Certified correlations of the spin-(½, 1) XXZ two-leg ladder

Each cell n ∈ ℤ has spins aₙ and bₙ of lengths ½ and 1 (ħ = 1), and

H = Σₙ [aˣₙaˣₙ₊₁ + aʸₙaʸₙ₊₁ + bˣₙbˣₙ₊₁ + bʸₙbʸₙ₊₁ + 1.5 (aᶻₙaᶻₙ₊₁ + bᶻₙbᶻₙ₊₁) + 0.5 (aˣₙbˣₙ + aʸₙbʸₙ) + 0.75 aᶻₙbᶻₙ].

Bound the mean of O = bˣₙbˣₙ₊₁ + bʸₙbʸₙ₊₁, averaged over n, in every ground state, and then other correlations.

Bounds, including those on probabilities, are rounded outwards (lower ones down, upper ones up). Widths and probabilities come from the printed bounds.

The spectrum of O runs from about −1.414 to about 1.414. A matrix-product state of bond dimension χ = 48 has energy at most U = −2.5596 per cell. A ground state of H is a trial state for H + tΣₙO, so if that operator's energy is at least L(t), then t⟨O⟩ ≥ L(t) − U.

For t = 0.5, that operator is the sum of the translates of

K = 0.35 (aˣ₂aˣ₃ + aʸ₂aʸ₃) + 0.65 (aˣ₃aˣ₄ + aʸ₃aʸ₄) + 0.75 (bˣ₁bˣ₂ + bʸ₁bʸ₂) + 0.75 (bˣ₂bˣ₃ + bʸ₂bʸ₃) + 1.55 aᶻ₂aᶻ₃ − 0.05 aᶻ₃aᶻ₄ + 0.7 bᶻ₁bᶻ₂ + 0.8 bᶻ₂bᶻ₃ + 0.3 (aˣ₂bˣ₂ + aʸ₂bʸ₂) + 0.2 (aˣ₃bˣ₃ + aʸ₃bʸ₃) + 0.6 aᶻ₂bᶻ₂ + 0.15 aᶻ₃bᶻ₃.

The lowest sectors of K begin at −3.038 for total Sᶻ = ±½, −3.0571 for ±3/2 and −2.049 for ±5/2. So ⟨O⟩ ≥ (−3.058 + 2.5596)/0.5 ≥ −0.997.

For t = −0.5, take

K = 0.3 (aˣ₂aˣ₃ + aʸ₂aʸ₃) + 0.7 (aˣ₃aˣ₄ + aʸ₃aʸ₄) + 0.2 (bˣ₁bˣ₂ + bʸ₁bʸ₂) + 0.3 (bˣ₂bˣ₃ + bʸ₂bʸ₃) + 1.5 aᶻ₂aᶻ₃ + 0.4 bᶻ₁bᶻ₂ + 1.1 bᶻ₂bᶻ₃ + 0.2 (aˣ₂bˣ₂ + aʸ₂bʸ₂) + 0.3 (aˣ₃bˣ₃ + aʸ₃bʸ₃) − 0.6 aᶻ₂bᶻ₂ + 1.35 aᶻ₃bᶻ₃.

The lowest sectors of K begin at −2.440 for total Sᶻ = ±½, −2.4492 for ±3/2 and −1.452 for ±5/2. So ⟨O⟩ ≤ (−2.450 + 2.5596)/(−0.5) ≤ −0.219.

Averaged over translations, any state's density matrix on the consecutive sites b₁, a₂, b₂, a₃, b₃, a₄, b₄ (written b₁…b₄) has equal marginals on its first and last five spins. Minimizing the energy over all such matrices, at round values of t picked with hindsight from the optimization below, gives:

t | L(t) | ⟨O⟩
−1 | −2.357 | ≤ −0.202
−0.5 | −2.411 | ≤ −0.297
−0.2 | −2.5058 | ≤ −0.269
0.2 | −2.7341 | ≥ −0.873
0.5 | −2.982 | ≥ −0.845
1 | −3.478 | ≥ −0.919

With t optimized for each side, and shown rounded, the interval closes as follows. Each row rests on separate certificates, which are not printed. At infinite t, H drops out, which leaves a bound on O alone, such as an end of its spectrum. Widths are fractions of the operator's spectral range.

best cluster tried of each length, by L(0) | L(0) | best t (lower, upper) | ⟨O⟩ | width | time
a₁…b₂ | −3.318 | ∞, −1.0 | −1.415 to −0.040 | 49% | 0.08 s
b₁…b₃ | −2.809 | 1.34, −0.898 | −1.173 to −0.049 | 40% | 0.2 s
b₁…a₄ | −2.614 | 0.41, −0.40 | −0.854 to −0.296 | 20% | 0.3 s
b₁…b₄ | −2.605 | 0.357, −0.356 | −0.833 to −0.309 | 19% | 7 s

Without any U, b₁…b₄ allows −1.173 to 1.173; with U = −2.24999 (χ = 1), −1.157 to 0.095; with U = −2.466 (χ = 2), −1.007 to −0.128; with U = −2.5525 (χ = 4), −0.852 to −0.290.

The same method bounds other means. The last two columns, from the density matrix that gives L(0) and from the trial state, are uncertified.

operator | spectral range | proved on b₁…b₄ | width | at L(0) | trial state
aˣₙaˣₙ₊₁ + aʸₙaʸₙ₊₁ | 1 | −0.301 to −0.083 | 22% | −0.205 | −0.157
bˣₙbˣₙ₊₁ + bʸₙbʸₙ₊₁ | 2.828 | −0.833 to −0.309 | 19% | −0.570 | −0.426
aᶻₙaᶻₙ₊₁ | 0.5 | −0.241 to −0.151 | 18% | −0.205 | −0.217
bᶻₙbᶻₙ₊₁ | 2 | −0.926 to −0.599 | 16% | −0.788 | −0.857
aˣₙbˣₙ + aʸₙbʸₙ | 1.414 | −0.329 to 0.008 | 24% | −0.162 | −0.125
aᶻₙbᶻₙ | 1 | −0.445 to −0.189 | 26% | −0.345 | −0.403
(bᶻₙ)² | 1 | 0.735 to 0.953 | 22% | 0.863 | 0.910
bᶻₙaᶻₙ₊₁ | 1 | 0.173 to 0.440 | 27% | 0.333 | 0.395
bˣₙaˣₙ₊₁ + bʸₙaʸₙ₊₁ | 1.414 | −0.016 to 0.214 | 16% | 0.088 | 0.049

These averages over n have consequences. The spin bₙ has z component 0 with mean probability 4.7 to 26.5%. The signs of ⟨aˣₙbˣₙ + aʸₙbʸₙ⟩ and ⟨bˣₙaˣₙ₊₁ + bʸₙaʸₙ₊₁⟩ stay open.